A lower bound from overlapping impurity models for a C₁₄H₁₄ anion with one hexagon in the Hubbard model

The neutral parent is C₁₄H₁₄, with the SMILES [CH2]C(=C)C=C1C([CH2])=CC=CC1=CC=C. Its 14 carbons, numbered in that order, have one π orbital each, and the 14 bonds are 1–2–3, 4–5–6–7, 8–9–…–14, 2–4, 5–11 and 6–8. The Hamiltonian is H = −t Σ hᵢⱼ + U Σ nᵢ↑nᵢ↓, where hᵢⱼ = Σσ (c†ᵢσ cⱼσ + h.c.) hops along a bond. Here t = 1 and U = 2, so energies are in units of t.

We bound E₀, the lowest energy of this finite lattice model with 15 π electrons, by writing H as small impurity models plus free electrons.

Bounds are rounded outwards (lower ones down, upper ones up). Gaps and their percentages come from the printed numbers.

The Hückel levels are ±2.331, ±1.773, ±1.625, ±1.227, ±1.070, ±0.358 and 0 (twice), so 15 free electrons leave an open shell, with three in the two orbitals at 0. The best determinant found gives −9.166 and a matrix-product state of bond dimension 320 gives E₀ ≤ −9.981. The difference, 0.815, serves as the correlation energy.

Let P be the spin-summed density matrix of free electrons at a temperature τ. For τ = 0.5, the best of seven tried for single atoms, the chemical potential is 0.18 and the occupations, each rounded from its full value, are 1.99, 1.96, 1.95, 1.89, 1.85, 1.49, 1.17 (×2), 0.82, 0.29, 0.22, 0.10, 0.08 and 0.03. In P, atom i is tied to just one other orbital, its bath fᵢ ∝ Σ Pᵢⱼcⱼ over j ≠ i. Since 2n↑n↓ = (n − 1)² + (n − 1), we take from H, for each atom, the two-orbital piece (nᵢ − 1)² − vΣσ(c†ᵢσfᵢσ + h.c.) + a(nᵢ − 1) + b(Σσ f†ᵢσfᵢσ − 1), with fᵢ normalized. What remains has no interaction, and the lowest energies of all the parts add up to a lower bound, although the fᵢ overlap. A piece's lowest energy is taken over all electron numbers. Below, fᵢ is row i of 100P, rounded and without its smallest entries, for the first of the equivalent atoms; v, a and b are tuned; and the slack is the piece's mean in the symmetry-averaged trial state less its bound.

atoms | fᵢ ∝ | v | a | b | energy ≥ | slack
1, 3 | 55c₂ − 8c₅ − 6c₃ − 4c₄ | 0.2 | −0.56 | −0.1 | −0.1661 | 0.145
2 | 55c₁ + 55c₃ + 47c₄ − 5c₆ − 5c₁₁ | 0.86 | −0.58 | −0.43 | −1.2948 | 0.070
4 | 53c₅ + 47c₂ − 9c₇ − 7c₁₂ − 6c₁₀ − 5c₈ − 4c₁ − 4c₃ − 3c₁₁ | 0.38 | −0.53 | −0.26 | −0.4220 | 0.114
5 | 53c₄ + 45c₁₁ + 44c₆ − 13c₉ − 8c₁ − 8c₃ − 7c₁₃ − 3c₇ | 0.58 | −0.46 | −0.29 | −0.7682 | 0.088
6 | 58c₇ + 50c₈ + 44c₅ − 13c₁₀ − 5c₂ − 4c₁₂ | 0.71 | −0.43 | −0.38 | −1.0059 | 0.060
7 | 58c₆ − 9c₄ − 8c₉ − 5c₁₁ − 4c₈ − 3c₅ + 3c₁₀ | 0.3 | −0.51 | −0.18 | −0.2969 | 0.106
8 | 58c₉ + 50c₆ − 13c₁₁ − 5c₄ − 4c₇ − 3c₁₀ + 3c₁₃ | 0.39 | −0.47 | −0.27 | −0.4330 | 0.083
9 | 58c₈ + 57c₁₀ − 13c₅ − 8c₇ − 7c₁₂ | 0.52 | −0.5 | −0.36 | −0.6574 | 0.052
10 | 57c₉ + 51c₁₁ − 13c₆ − 8c₁₃ − 6c₄ + 3c₇ − 3c₈ − 3c₁₂ | 0.41 | −0.5 | −0.28 | −0.4685 | 0.072
11 | 51c₁₀ + 50c₁₂ + 45c₅ − 13c₈ − 10c₁₄ − 5c₂ − 5c₇ − 3c₄ | 0.56 | −0.46 | −0.28 | −0.7322 | 0.069
12 | 55c₁₃ + 50c₁₁ − 7c₄ − 7c₉ − 5c₁₄ − 4c₆ − 3c₁₀ | 0.39 | −0.56 | −0.27 | −0.4424 | 0.110
13 | 64c₁₄ + 55c₁₂ − 8c₁₀ − 7c₅ + 3c₈ | 0.64 | −0.36 | −0.26 | −0.8759 | 0.046
14 | 64c₁₃ − 10c₁₁ − 5c₁₂ | 0.33 | −0.47 | −0.21 | −0.3383 | 0.081

The 14 pieces add up to at least −8.0677. H's one-body matrix less theirs has eigenvalues e = −0.250, 0.320, 0.385, 0.552, 0.576, 0.601, 0.603, 0.604, 0.606, 0.831, 1.011, 1.320, 1.482 and 1.980, and the remainder is Σ e(n − 1) over those orbitals, plus (U/2)(15 − 14) = 1. With 15 electrons Σ e(n − 1) is at least −4.443, so E₀ ≥ 1 − 4.443 − 8.0677 = −11.5107. The 14 pieces' slacks add up to 1.241, which is 81% of the 1.5297 between this and the upper bound.

With P unrounded, τ sets how far the baths reach. A piece can also be a bond with its baths (orthogonalized to it and each other), any one-body terms and tuned shares of U. Each bound is found and verified in about 0.3 s for atoms and 1.0 s for bonds, and gaps are shares of the correlation energy.

τ | neighbours' share of Σ Pᵢⱼ², i ≠ j | E₀ ≥ from 14 atoms | gap | E₀ ≥ from 14 bonds | gap
0.1 | 87% | −11.890 | 234% | −10.710 | 89%
0.2 | 91% | −11.690 | 210% | −10.685 | 86%
0.3 | 93% | −11.563 | 194% | −10.634 | 80%
0.5 | 96% | −11.512 | 188% | −10.541 | 69%
0.7 | 98% | −11.563 | 194% | −10.525 | 67%
1 | 99% | −11.657 | 206% | −10.560 | 71%
2 | 99.9% | −11.794 | 222% | −10.663 | 84%

Without baths, the bounds and gaps are −14.771 (588%) for atoms, −13.242 (400%) for bonds, −11.819 (226%) for triples and −10.814 (102%) for connected sets of four. At best, −10.525 ≤ E₀ ≤ −9.981. At other U, the best of those temperatures give:

U | best determinant | E₀ ≤ | τ | E₀ ≥ from atoms | gap | τ | E₀ ≥ from bonds | gap
0.5 | −14.814 | −14.877 | 0.1 | −15.184 | 487% | 0.1 | −14.982 | 167%
1 | −12.873 | −13.118 | 0.2 | −13.873 | 308% | 0.1 | −13.385 | 109%
4 | −3.351 | −5.000 | 1 | −7.454 | 149% | 1 | −5.982 | 60%
8 | 3.508 | 1.856 | 2 | −1.343 | 194% | 2 | 0.335 | 92%